Is there a complete gap above band 1 of a hexagonal lattice with space group P3̄m1?

An atom in the infinite continuum has H = −∇² + V with

V = 0.8 cos z + 0.2 [cos(x + z) + cos(y − z) + cos(x − y − z)].

The coordinates are the phases bᵢ·r of the cell's reciprocal basis, so ∇² = ∂x² + ∂x∂y + ∂y² + 0.5∂z², with energies in units of ħ²b₁²/2m. Reciprocal vectors G = (h, j, l) have integer entries, and |G|² = h² + hj + j² + 0.5l². Bound Δ = min E₂(k) − max E₁(k), over the whole Brillouin zone of the primitive cell. Γ is the point k = 0.

Bounds are rounded outwards (lower ones down, upper ones up), and squared distances are rounded up. Percentages and bounds on Δ come from the printed numbers, unless marked “before rounding” or “by slope”.

Term by term, V ≥ v = −(0.8×1 + 0.2×3) = −1.4. Treated as separate oscillators (uncertified), the wells give Δ ≈ 0.15.

well at (in units of π) | per primitive cell | V | curvatures κ | quanta √(2κ) | lowest level
(0, 0, 1) | 1 | −1.40 | 0.300, 0.300, 0.700 | 0.775, 0.775, 1.18 | −0.04
(2/3, 4/3, 0.74) | 2 | −0.72 | 0.0832, 0.0832, 0.361 | 0.408, 0.408, 0.850 | 0.11

Symmetry and time reversal leave 1/12 of the zone, a polyhedron with corners A = (0, 0, 1/2), A′ = (0, 0, −1/2), L = (1/2, 0, 1/2), L′ = (1/2, 0, −1/2), H = (1/3, 1/3, 1/2) and H′ = (1/3, 1/3, −1/2), where |k|² ≤ 11/24. Plane waves up to a cutoff give upper bounds. On the rest H(k) ≥ d(G) = (|G| − |k|max)² − 1.4. If every d exceeds 0.4, subtracting Σ V|G⟩⟨G|V/(d − 0.4) over them (Schur) gives a lower matrix, whose levels below 0.4 are lower bounds at every k. Where a coarse search puts the edges, the two matrices give:

G² up to | waves | least d | E₁ at H | E₂ at M = (1/2, 0, 0)
2 | 23 | (√3 − 0.677)² − 1.4 ≈ −0.3 | ≤ −0.167, no lower bound | ≤ −0.081, no lower bound
4.5 | 73 | (√5 − 0.677)² − 1.4 ≈ 1.0 | [−0.249, −0.223] | [−0.1070, −0.0987]
7.5 | 157 | (√8 − 0.677)² − 1.4 ≈ 3.2 | [−0.22881, −0.22858] | [−0.100208, −0.100179]

With 157 waves, the symmetry points and corners show that Δ ≤ −0.1 + 0.229 = 0.129:

k | levels for V = 0 | E₁ | E₂
Γ | 0, 1/2 (×2) | [−0.437, −0.436] | [0.326, 0.327]
A | 1/8 (×2) | [−0.433, −0.431] | [0.254, 0.255]
M = (1/2, 0, 0) | 1/4 (×2) | [−0.267, −0.266] | [−0.101, −0.100]
K = (1/3, 1/3, 0) | 1/3 (×3) | [−0.232, −0.231] | [−0.020, −0.019]
L | 3/8 (×4) | [−0.264, −0.263] | [−0.094, −0.093]
H | 11/24 (×6) | [−0.229, −0.228] | [−0.013, −0.012]

In between, use that H(k) − |k|² is affine in k. Cut the domain into eight cells and freeze the lowest state of each centre. Its energy is at least E₁ and convex in k, so the corners prove E₁ ≤ −0.078:

corners (worst 6 cells) | top Ritz value there
(1/6, 1/6, 0), (5/12, 1/6, 0), H, H′ | −0.297, −0.235, −0.078, −0.078
A, A′, L′, H′ | −0.153, −0.389, −0.170, −0.092
(1/4, 0, 0), L, L′, (1/6, 1/6, 0) | −0.369, −0.104, −0.104, −0.350
(1/6, 1/6, 0), L, L′, (5/12, 1/6, 0) | −0.314, −0.124, −0.124, −0.234
A, L, H, (1/6, 1/6, 0) | −0.398, −0.203, −0.130, −0.289
(1/6, 1/6, 0), (5/12, 1/6, 0), L′, H′ | −0.280, −0.207, −0.209, −0.153

For E₂, cut the domain afresh, and in each cell add to the lower matrix a large multiple of the projector on the centre's lowest state. That has rank one, so the least eigenvalue μ is still at most E₂. For any point c, μ − |k − c|² is concave in k, so its least value at the corners bounds the whole cell. With rounded entries this gives E₂ ≥ −0.238:

corners (worst 6 cells) | μ there | c | squared distance to c | least difference
(1/6, 1/6, 0), L, L′, H′ | 0.072, −0.105, −0.112, −0.061 | (0.47, 0.06, −0.01) | 0.072, 0.133, 0.123, 0.177 | −0.238
A, A′, L′, (1/6, 1/6, 0) | 0.124, 0.197, −0.161, 0.108 | (0.34, 0, −0.19) | 0.354, 0.164, 0.074, 0.047 | −0.235
(1/6, 1/6, 0), L, H, H′ | 0.060, −0.106, −0.049, −0.050 | (0.42, 0.15, 0.05) | 0.062, 0.119, 0.127, 0.177 | −0.227
(1/4, 0, 0), (1/2, 0, 0), L′, (1/6, 1/6, 0) | 0.113, −0.136, −0.135, 0.105 | (0.5, 0, −0.25) | 0.094, 0.032, 0.032, 0.115 | −0.168
(1/4, 0, 0), L, (1/2, 0, 0), (1/6, 1/6, 0) | 0.117, −0.127, −0.138, 0.105 | (0.5, 0, 0.23) | 0.089, 0.037, 0.027, 0.110 | −0.165
(1/6, 1/6, 0), A′, L′, H′ | 0.108, 0.247, −0.144, −0.101 | (0.46, 0.08, −0.5) | 0.194, 0.255, 0.005, 0.049 | −0.150

Conversely, E₁ ≥ −0.22881 at H and E₂ ≤ −0.100179 at M = (1/2, 0, 0), so Δ ≤ 0.128631. The slack is the distance to that, as a share of its size. Now bisect the worst cell repeatedly, each half keeping its parent's bound if that is better. Here the corner values and distances aren't rounded. For comparison, the last column uses only that √(E + 1.4) has slope at most 1 in k, with at least as many cells.

cells | max E₁ ≤ | min E₂ ≥ | Δ ≥ | slack | time | Δ ≥, by slope
3 + 3 | 0.111 | −0.260 | −0.371 | 388% | 75 ms | −2.225
8 + 8 | −0.078 | −0.237 | −0.159 | 224% | 0.3 s | −1.750
40 + 40 | −0.176 | −0.136 | 0.040 | 69% | 1.3 s | −0.771
200 + 200 | −0.220 | −0.106 | 0.114 | 11% | 5.8 s | −0.331
800 + 800 | −0.22838 | −0.10023 | 0.12815 | 0.37% | 23 s | −0.114

So 0.12815 ≤ Δ ≤ 0.128631, and the gap is complete. Before rounding, the cutoff's uncertainty in the two levels behind the upper bound makes up 54% of this interval. The cells that could still hold the edges are too spread out to locate them. The oscillator estimate is about 1.2 times the gap.

The same proof at other depths gives:

V scaled by | max E₁ | min E₂ | Δ
0.25 | [0.317, 0.320] | [0.210, 0.212] | [−0.110, −0.105]
0.5 | [0.151, 0.158] | [0.133, 0.137] | [−0.025, −0.014]
0.75 | [−0.032, −0.023] | [0.021, 0.027] | [0.044, 0.059]
1 | [−0.22881, −0.22838] | [−0.10023, −0.100179] | [0.12815, 0.128631]

The gap opens between 0.5 and 0.75 times this depth.